Making a bootstrap see the offset charge of a loop of three Josephson junctions

Superconducting islands 1 and 2 and the ground, 0, are joined by the junctions 1–0, 1–2 (flux phase π) and 2–0 (two pairs at a time). A junction of the default area, 1, has capacitance C and Josephson energy 0.5, in units of e²/2C. H = 4(n − g)ᵀc⁻¹(n − g) + V, where c is the capacitance matrix in units of C, nⱼ = −i ∂/∂φⱼ counts Cooper pairs, with no cut-off, the offset charges are g = (0.2, 0.75), and
  V = −0.5 cos φ₁ + 0.5 cos(φ₁ − φ₂) − 0.5 cos 2φ₂.
Bound the ground energy E₀.

Bounds, including those on the charging energy, ε and the shift, are rounded outwards (lower ones down, upper ones up). Gaps and percentages come from the printed numbers.

Here c = [2, −1; −1, 2], so the charging energy at g = 0 is (8n₁² + 8n₁n₂ + 8n₂²)/3. With the offsets it is (400n₁² + 400n₁n₂ + 400n₂² − 460n₁ − 680n₂ + 301)/150. With uⱼ = exp(iφⱼ), n − g has the same commutators as n, so squares alone can't prove more than the ground energy at g = 0. But charges are integers, which makes each of these products P nonnegative:
  n₁(n₁ − 1), n₂(n₂ − 1), (n₁ + n₂)(n₁ + n₂ − 1), (n₁ − n₂)(n₁ − n₂ + 1)

Subtracting
  0.2n₁(n₁ − 1) + 0.6n₂(n₂ − 1)
leaves the charging energy (370n₁² + 400n₁n₂ + 310n₂² − 430n₁ − 590n₂ + 301)/150, which is at least 0.1183 for all real n. Its offset can only raise the energy, so E₀ ≥ 0.1183 + min ε, where ε is the local energy of any exp F under (37n₁² + 40n₁n₂ + 31n₂²)/15 + V. Take
  F = 0.17 cos φ₁ − 0.23 cos(φ₁ − φ₂) + 0.06 cos 2φ₂
  ∂₁F = −0.17 sin φ₁ + 0.23 sin(φ₁ − φ₂)
  ∂₂F = −0.23 sin(φ₁ − φ₂) − 0.12 sin 2φ₂
  ε = (−29969 − 24200 cos φ₁ + 13294 cos φ₂ + 10693 cos 2φ₁ + 6072 cos(φ₁ + φ₂) + 21200 cos(φ₁ − φ₂) − 1200 cos 2φ₂ − 13294 cos(2φ₁ − φ₂) + 8160 cos(φ₁ + 2φ₂) − 8160 cos(φ₁ − 2φ₂) + 14812 cos(2φ₁ − 2φ₂) − 6072 cos(φ₁ − 3φ₂) + 4464 cos 4φ₂)/300000
A sum of squares proves ε ≥ −0.3, so E₀ ≥ −0.1817. On the charge states (−1, 1), (−1, 2), (0, 1), (1, 0), (1, 1),
  H = [481/150, 0, −0.25, 0, 0; 0, 601/150, 0.25, 0, 0; −0.25, 0.25, 0.14, 0.25, −0.25; 0, 0, 0.25, 241/150, 0; 0, 0, −0.25, 0, 361/150],
and the vector (0.08, −0.06, 1, −0.16, 0.11) gives E₀ ≤ 0.039.

Level L imposes ⟨O†O⟩ ≥ 0 on products of up to L of V's exponentials, or up to L − 1 and one charge, and ⟨O†PO⟩ ≥ 0 on products of up to L − 1. The duals are checked exactly. The gap is the distance to the best upper bound, relative to the shift E₀(g) − E₀(0) ≈ 0.127.

L | free moments | lower bound without P | with P | gap | seconds
1 | 23 | −0.26 | −0.19 | 1.7 | 0.03
2 | 138 | −0.1057 | 0.0206 | 0.014 | 0.7

A trial state with all |nⱼ| ≤ 15 gives E₀ ≤ 0.0224. At g = 0, the last bound without P and a similar trial state put E₀(0) in [−0.1057, −0.1049], so the shift lies in [0.1255, 0.1281]. At level 2 the heaviest term with P is about 0.80 O†PO, with P = n₂(n₂ − 1) and O ≈ 1 − 0.1u₁ + 0.1u₁⁻¹ + 0.1u₁⁻¹u₂, rounded to tenths and without any smaller terms.

kept at level 2 (selected cases) | lower bound | part of the full gain
no P | −0.1057 | 0%
only ⟨P⟩ ≥ 0 | −0.0096 | 76.1%
only single islands' P | 0.0206 | 100%
only P = n₁(n₁ − 1) | −0.0353 | 55.7%
only P = n₂(n₂ − 1) | 0.0101 | 91.7%
only P = (n₁ + n₂)(n₁ + n₂ − 1) | −0.1011 | 3.6%
everything | 0.0206 | 100%

The last optimum without P has ⟨n⟩ = g, and its least ⟨P⟩ is ⟨n₂(n₂ − 1)⟩ = −0.16, which no integer charge allows.

As the first offset varies, with the products P shifted to follow it:

g₁ | E₀, from level 2 and a trial state
0 | [0.0521, 0.0539]
0.4 | [0.1712, 0.1740]
0.6 | [0.4052, 0.4148]
0.8 | [0.2593, 0.2643]